Contact forces on a line: energy bounds for AABBC with masses 2 : 1 : 2

Particles on a continuous line, at zero total momentum, have H = Σpᵢ²/2mᵢ − Σgᵢⱼ δ(xᵢ − xⱼ), with ħ = 1, masses m_A = 2, m_B = 1 and m_C = 2, and couplings g_AA = 2, g_AB = 1, g_AC = 1, g_BB = 0 and g_BC = 3. Like particles are bosons. Bound the bottom E of the spectrum of AABBC, and test its stability.

Bounds given as decimals are rounded outwards (lower ones down, upper ones up), and decimal values of ε down. Percentages come from the printed numbers.

Pairs. If the kinetic energy is shared out as Σaᵢⱼpᵢⱼ², with pᵢⱼ conjugate to xᵢ − xⱼ, each attractive pair contributes at least −g²/4a. With μ the reduced mass, the naive a = 1/(8μ) drops the pairs' overall motion, and Hall and Post's a = (mᵢ + mⱼ)/(2μΣm) does not. Their optimized version also mixes spectators' momenta into each pᵢⱼ (particles are numbered alphabetically). Percentages are gaps to the best upper bound, relative to its size.
The attractive pairs AA, AB, AC and BC get a = (1/8, 3/16, 1/8, 3/16) and E ≥ −8 + 4 × (−4/3) + 2 × (−2) + 2 × (−12) = −124/3 (158%), or a = (1/4, 9/32, 1/4, 9/32) and E ≥ −4 + 4 × (−8/9) + 2 × (−1) + 2 × (−8) = −230/9 (60%). With p₁₂ = (p₁ − p₂)/2, p₁₃ = (p₁ − p₃)/2 + (17/100)p₂ + (19/150)p₄ + (1/20)p₅, p₁₅ = (p₁ − p₅)/2 + (1/35)p₂ − (1/7)(p₃ + p₄) and p₃₅ = (p₃ − p₅)/2 − (3/16)(p₁ + p₂) − (17/60)p₄, the shares can be a = (0.3352, 0.2029, 0.1717, 0.5549), rounded down, and E ≥ −18.94 (18%).

Orderings. Cut space into the orderings of the particles, and split each contact's g into shares y and y′ for the two orderings that meet there. In one ordering, give the particles numbers u that step up by y from left to right. Completing the squares |∂ᵢΨ + 2mᵢuᵢΨ|², with Σmu shifted to 0, absorbs those shares and leaves the energy ε = −2[Σmu² − (Σmu)²/Σm], so E ≥ min ε. One choice is y = g/2. Another is Barta's, 2mᵢuᵢ = −∂ᵢ ln ψ for ψ = exp(−Σκᵢⱼ|xᵢ − xⱼ|) with κ = μg, and then ε is ψ's local energy. Mirror images are counted together.
Here κ = 2 (AA), 2/3 (AB), 1 (AC), 0 (BB) and 2 (BC).
ordering | ε for y = g/2 | 2mu from ψ | its ε
AABBC | −75/4 | −13/3, −1/3, −2/3, −2/3, 6 | −85/6
AABCB | −36 | −13/3, −1/3, −2/3, 2, 10/3 | −23/2
AACBB | −75/4 | −13/3, −1/3, −2, 10/3, 10/3 | −101/6
ABABC | −20 | −13/3, −2, 1, −2/3, 6 | −97/6
ABACB | −215/16 | −13/3, −2, 1, 2, 10/3 | −27/2
ABBAC | −5 | −13/3, −2, −2, 7/3, 6 | −343/18
ABBCA | −17 | −13/3, −2, −2, 4, 13/3 | −313/18
ABCAB | −327/16 | −13/3, −2, 0, 3, 10/3 | −29/2
ABCBA | −41 | −13/3, −2, 0, 2, 13/3 | −241/18
ACABB | −5 | −13/3, −4, 5/3, 10/3, 10/3 | −41/2
ACBAB | −87/4 | −13/3, −4, 2, 3, 10/3 | −37/2
BAABC | −99/4 | −10/3, −3, 1, −2/3, 6 | −311/18
BAACB | −279/16 | −10/3, −3, 1, 2, 10/3 | −263/18
BABAC | −31/4 | −10/3, −3, −2, 7/3, 6 | −121/6
BACAB | −6 | −10/3, −3, 0, 3, 10/3 | −281/18
BBAAC | −10 | −10/3, −10/3, −5/3, 7/3, 6 | −133/6
Halving is limited by ABCBA, where u = (0, 1/2, 2, 7/2, 4) and E ≥ −2[105/2 − 16²/8] = −41 (156%). Barta's choice is limited by BBAAC, and gives E ≥ −133/6 (38%).

Best shares. Maximizing min ε, with y + y′ ≥ g at each contact, is a convex problem, whose solution is rounded here. The last column compares its multipliers with the orderings' probabilities in the best one-term trial state, each rounded so that they add up to 1.
ordering | y | ε | probability
AABBC | 1, 0.005, 0, 1.779 | −16.11 | 0.053 / 0.060
AABCB | 1, −0.182, 1.125, 1.221 | −16.12 | 0.087 / 0.104
AACBB | 1, −0.108, 1.875, 0 | −16.11 | 0.091 / 0.093
ABABC | 0.292, 0.995, −0.313, 1.694 | −16.12 | 0.047 / 0.048
ABACB | 0.162, 1.182, 0.407, 1.306 | −16.11 | 0.076 / 0.083
ABBAC | 0.294, 0, 1.313, 0.875 | −16.11 | 0.035 / 0.034
ABBCA | 0.173, 0, 1.852, 0.125 | −16.11 | 0.046 / 0.045
ABCAB | 0.008, 1.289, 0.593, 0.983 | −16.12 | 0.072 / 0.073
ABCBA | 0.017, 1.148, 1.148, 0.017 | −16.13 | 0.027 / 0.028
ACABB | 0.322, 1.108, 1.121, 0 | −16.11 | 0.066 / 0.060
ACBAB | 0.227, 1.711, −0.121, 0.827 | −16.12 | 0.064 / 0.059
BAABC | 0.708, 1, −0.295, 1.581 | −16.12 | 0.070 / 0.064
BAACB | 0.838, 1, 0.27, 1.419 | −16.11 | 0.109 / 0.110
BABAC | 0.706, 0.03, 1.295, 0.773 | −16.12 | 0.052 / 0.045
BACAB | 0.992, 0.73, 0.73, 0.992 | −16.13 | 0.048 / 0.048
BBAAC | 0, 0.97, 1, 0.678 | −16.11 | 0.057 / 0.046
So E ≥ −16.13, and with six decimals in y, E ≥ −16.111 (0.60%, 0.1 s).

Upper bounds. The state exp(−Σ c × gap between neighbours) is continuous if each rate c depends only on the two groups that the gap separates, and an ordering then has weight Π1/c, as does its mirror image.
Barta's ψ has c = 13/3 (A|ABBC), 10/3 (B|AABC), 6 (C|AABB), 14/3 (AA|BBC), 19/3 (AB|ABC), 25/3 (AC|ABB), 20/3 (BB|AAC) and 16/3 (BC|AAB), and the weighted mean of its ε gives E ≤ −15.87. Rates (4.5, 3.4, 5.9, 5.2, 6.5, 8, 6.4, 5.7) give −15.975, and a sum of six such terms gives −16.015 (10 s).

Result. The same method bounds the fragments, whose energies are the break-up thresholds. For the whole cluster, −16.111 ≤ E ≤ −16.015. The thresholds obey E(AABC) ≥ −9.715, E(ABBC) ≥ −9.086, E(BBC) + E(AA) ≥ −8.177 and E(AAB) + E(BC) ≥ −6.204, and the rest are no lower than the last, so AABBC is stable by at least 6.3.